Heat-bath dynamics of sequences of 4 letters with forbidden neighbours

Each site of an infinite chain holds one of a, b, c, d. There may be no string bd, cc, db or dd. All allowed configurations have equal weight. At rate 1 each site is redrawn given all the others. Bound the generator's gap Δ in equilibrium.

All bounds are rounded outwards (lower ones down, upper ones up). The percentage width comes from the printed bounds, as does the percentage after “at least”, which is rounded down.

Minus the generator is H = Σhᵢ, with projectors hᵢ = 1 − (conditional average over site i). In each context, with a dot for that site, the odds of a:b:c:d are
1:1:1:1 in a·a
1:1:1:0 in a·b b·a b·b
1:1:0:1 in a·c c·a c·c
1:0:1:0 in a·d b·d d·a d·b d·d
1:1:0:0 in b·c c·b
Elsewhere its value is forced.
The moves connect all fillings of 2 or more sites, so only constants are invariant.

Path coupling gives Δ ≥ κ if a one-site difference between two copies always heals faster, by κ, than it spreads. The same update rule extends to forbidden configurations, so the copies may pass through those. The difference heals at rate 1, and spreads at the total variation by which it shifts a neighbour's law. When the site beyond is a, b, c, d, that is:
difference | either side | worst total
a/b | 1/4, 0, 1/3, 0 | 2/3
a/c | 1/4, 1/3, 0, 1/2 | 1
a/d | 1/2, 1/3, 2/3, 0 | 4/3
b/c | 1/3, 1/3, 1/3, 1/2 | 1
b/d | 1/3, 1/3, 1/2, 0 | 1
c/d | 2/3, 1/2, 2/3, 1/2 | 4/3
So κ = 1 − 4/3 = −1/3, which fails.

H² is H plus anticommutators, and only nearby ones can be negative. They obey {hᵢ,hⱼ} ≥ −c(hᵢ + hⱼ), with c the largest canonical correlation below 1 between the two sites, given the rest. The leading cases, one for each nonzero value:
context | joint weights | c²
a··a | [[1,1,1,1], [1,1,1,0], [1,1,0,1], [1,0,1,0]] | (4x − 1)(1296x² − 81x + 1) = 0, x = 1/4
a··b | [[1,1,1,0], [1,1,1,0], [1,1,0,0], [1,0,1,0]] | (36x − 1)(6x − 1) = 0, x = 1/6
a··c | [[1,1,0,1], [1,1,0,0], [1,1,0,1], [1,0,0,0]] | 72x² − 19x + 1 = 0, x = (19 + √73)/144
a··d | [[1,0,1,0], [1,0,1,0], [1,0,0,0], [1,0,1,0]] | 1/8
b··b | [[1,1,1,0], [1,1,1,0], [1,1,0,0], [0,0,0,0]] | 1/9
So c ≤ 1/2: H² ≥ (1 − 2c)H just fails.

The transfer matrix on a, b, c, d is [[1,1,1,1], [1,1,1,0], [1,1,0,1], [1,0,1,0]]. From x⁴ − 2x³ − 4x² + x + 1 = 0 its top eigenvalue is 3.140, with eigenvector (1, 0.8217, 0.7585, 0.5600). Unrounded, these give P(aa) = 0.124, P(ab) = 0.102, P(ac) = 0.094, P(ad) = 0.070, P(ba) = 0.102, P(bb) = 0.084, P(bc) = 0.077, P(ca) = 0.094, P(cb) = 0.077, P(cd) = 0.053, P(da) = 0.070, P(dc) = 0.053.

Upper bounds. A test function Σₓe^(ikx)uₓ gives Δ ≤ f/S, its Dirichlet form over its variance, per site. Below, [w] is 1 where the string w occurs and 0 elsewhere. For u = [c] − [d] at k = π, f sums probability × rate × |change|² over one direction of each move that contributes: a(c→a)a 0.03955 × 1/4 × 1; a(c→a)b 0.03250 × 1/3 × 1; a(c→a)d 0.02215 × 1/2 × 1; a(c→b)a 0.03955 × 1/4 × 1; a(c→b)b 0.03250 × 1/3 × 1; a(d→a)a 0.03955 × 1/4 × 1; a(d→a)c 0.03000 × 1/3 × 1; a(d→b)a 0.03955 × 1/4 × 1; a(d→b)c 0.03000 × 1/3 × 1; a(d→c)a 0.03955 × 1/4 × 4; b(c→a)a 0.03250 × 1/3 × 1; b(c→a)b 0.02670 × 1/3 × 1; b(c→a)d 0.01820 × 1/2 × 1; b(c→b)a 0.03250 × 1/3 × 1; b(c→b)b 0.02670 × 1/3 × 1; c(d→a) 0.05275 × 1/3 × 1; c(d→b) 0.05275 × 1/3 × 1; d(c→a) 0.05275 × 1/2 × 1. S is the Fourier sum of the covariances at all distances, and both come from unrounded values. The best few distinct bounds from each length of string, with k the best multiple of π/2 or π/3 for each u:
u | mean | covariance at distance 0, 1, … | k | S | f | Δ ≤
[c] | 0.224 | 0.174, −0.0503, 0.0179 | π | 0.333 | 0.137 | 0.412
[d] | 0.122 | 0.107, −0.0150, 0.00985 | π | 0.1678 | 0.08483 | 0.506
[b] − [c] | 0.0390 | 0.486, −0.0725, 0.0483 | π | 0.782 | 0.389 | 0.498
[c] − [d] | 0.102 | 0.336, −0.116, 0.0491 | π | 0.7313 | 0.2420 | 0.331
[ad] | 0.0696 | 0.0647, −0.00484, 0.00222 | π | 0.08004 | 0.07604 | 0.951
[cd] | 0.0528 | 0.0500, −0.00278, 0.00257 | π | 0.06442 | 0.06155 | 0.956
Optimizing u on 2, 3, 4, 5 sites (8, 26, 81, 255 parameters, 0.3 s) gives Δ ≤ 0.2906, 0.2826, 0.2825, 0.2824 at k = π.

Lower bounds. Let εₘ be the least nonzero level of m consecutive terms with the worst fixed boundary. Terms more than 1 apart commute, so their products are ≥ 0, and ‖h‖ ≤ 1. Squaring the block and adding its translates, as Knabe did, then gives Δ ≥ (mεₘ − 1)/(m − 1). Gosset and Mozgunov's weights j(m + 1 − j) on the terms give (35/32)(ε₅ − 1/7) at m = 5. A semidefinite program also finds a γ for which H² − γH splits into positive m-term pieces and positive distant products, so Δ ≥ γ.
m | largest matrix | εₘ ≥ | that boundary | Knabe | Gosset–Mozgunov | unknowns in the program | γ | seconds
2 | 12 | 1/2 | a…a | none | none | 31 | 0.0818 | 0.08
3 | 38 | 0.4060 | a…a | 0.109 | 0.147 | 422 | 0.266 | 0.2
4 | 119 | 0.3646 | a…a | 0.1528 | 0.195 | 4543 | 0.2808 | 17
5 | 374 | 0.3421 | a…a | 0.177 | 0.217 | – | not run | 0.4

So 0.2808 ≤ Δ ≤ 0.2824, a width of 0.57% of the upper bound. The level ε₅ exceeds Δ by at least 21%.